He₂³⁺ along a magnetic field of 4.7e9 T

Nuclei of charges 2 and 2 are fixed on the z axis at −0.05 and 0.05, at distances r₁ and r₂ from the electron. In atomic units the nonrelativistic electron has H = ½(p + A)² − 10000 − 2/r₁ − 2/r₂, with A = 10000(−y, x, 0), so B = 20000, and the lowest Landau level is at 0. In the 3D continuum, enclose E, the second level with L_z = −1.

Bounds, including those on constants and percentages, are rounded outwards (lower ones down, upper ones up), as are the least and greatest depths. Gaps and percentages come from the printed numbers.

The Landau level n costs 20000n. Let Vₙ(z) be the attraction's element between levels 0 and n. A unit charge at the origin has V₀ = 100·[(1 − 2ζ²)g + 2ζ]/2, with ζ = 100·|z| and g = √π exp(ζ²) erfc ζ. That peaks at ½√(10000π) ≤ 88.7, where (Vₙ/V₀)² = 1/8, 3/64 and 25/1024 for n = 1, 2, 3, and falls as 1/|z| − 0.0001/|z|³. On n ≥ 1, a computed matrix norm gives 1/r ≤ 0.73n√B, so the attraction uses at most 4·0.73/√20000 ≤ 0.021 of those levels' cost. Completing the square on them puts E between the second levels of the 1D wells V₀ (of all the nuclei) and
  W = V₀ + Y/0.979,  Y = Σ Vₙχₙ over all n ≥ 1.
Freezing z gives χₙ = Vₙ/(20000n), and Schur's test allows the smoothed χₙ = (20000n + ½p_z²)⁻¹Vₙ. The table's Y is summed from unrounded Vₙ.
z | axial attraction | V₀ | V₁ | V₂ | frozen Y | smoothed Y
0 | 80.0 | 77.1 | 1.92 | 0.12 | 1.9e-4 | 2.1e-4
0.05 | ∞ | 197 | 62.8 | 38 | 0.26 | 0.19
0.0525 | 820 | 189 | 55.5 | 32 | 0.19 | 0.16
0.055 | 419 | 173 | 43.5 | 22 | 0.11 | 0.10
0.06 | 218 | 142 | 24.7 | 9.3 | 0.033 | 0.037
0.07 | 117 | 99.7 | 8.51 | 1.8 | 0.0037 | 0.0048
0.1 | 53.3 | 51.8 | 1.00 | 0.059 | 5.0e-5 | 5.6e-5
0.25 | 16.7 | 16.6 | 0.0227 | 9.0e-5 | 2.6e-8 | 2.6e-8

The nodes of u″ = −q²u, q² = 2(depth + ε), count the levels below ε. Take ε = −18.4 with the frozen W's greatest depth in each step, and ε = −6.1 with V₀'s least. Start from u(0) = 0, by symmetry, and carry q and u′/u unrounded.
z | greatest | q | final u′/u | least | q | final u′/u
0 to 0.042 | 158 | 16.7 | 19.8 | 77 | 11.9 | 21.8
0.042 to 0.056 | 198 | 19.0 | 11.4 | 157 | 17.4 | 13.3
0.056 to 0.067 | 168 | 17.3 | 7.15 | 109 | 14.3 | 9.62
0.067 to 0.08 | 111 | 13.6 | 4.31 | 75.8 | 11.8 | 6.93
0.08 to 0.1 | 76.1 | 10.7 | 1.81 | 51.6 | 9.54 | 4.46
0.1 to 0.13 | 51.9 | 8.19 | −0.229 | 35.6 | 7.68 | 2.34
0.13 to 0.16 | 35.8 | 5.90 | −1.29 | 27.5 | 6.54 | 0.968
0.16 to 0.21 | 27.6 | 4.29 | −2.38 | 20.1 | 5.29 | −0.444
0.21 to 0.28 | 20.2 | 1.90 | −3.17 | 14.7 | 4.15 | −1.74
0.28 to 0.42 | 14.8 | 2.68i | −3.83 | 9.62 | 2.65 | −3.72
Beyond 0.42 the depths 9.66 and 0 add a node if u′/u < −4.18 and −3.49. With 0 and 1 nodes in z > 0, −18.4 ≤ E ≤ −6.1.

With fine steps, and χ₁ to χ_N smoothed and used in the trial f(z)(|0⟩ + Σχₙ|n⟩):
N | lower | upper | gap/binding | seconds
0 | −11.8066 | −11.8013 | 0.045% | 0.6
1 | −11.8063 | −11.8038 | 0.021% | 0.6
3 | −11.8062 | −11.8042 | 0.017% | 0.6
10 | −11.8062 | −11.8043 | 0.016% | 0.6
40 | −11.8062 | −11.8043 | 0.016% | 0.6
Relative gaps use the electron's binding energy at the best upper bound, 11.8043, or about 321 eV. The adiabatic approximation, which keeps V₀ alone, has its level between −11.8031 and −11.8013. So the fine steps account for a gap of at most 0.016%, and that approximation misses between 0.010% and 0.042% of the binding.

The adiabatic state has ⟨V₀⟩ ≈ 28.6 and √⟨z²⟩ ≈ 0.316 (uncertified), and rms distance from the axis √(4/20000) ≈ 0.0141.

At spacing R the nuclei repel with 4/R:
R | E from | to | total from | to
0.025 | −8.004 | −8.002 | 151.996 | 151.998
0.05 | −8.606 | −8.603 | 71.394 | 71.397
0.075 | −9.804 | −9.801 | 43.529 | 43.533
0.1 | −11.807 | −11.804 | 28.193 | 28.196
0.15 | −18.048 | −18.045 | 8.618 | 8.622
0.2 | −24.820 | −24.815 | −4.820 | −4.815
0.4 | −37.152 | −37.147 | −27.152 | −27.147
These points don't bracket a minimum. A lone He⁺ with L_z = −1 has its lowest level between −36.167 and −36.163, below every total here.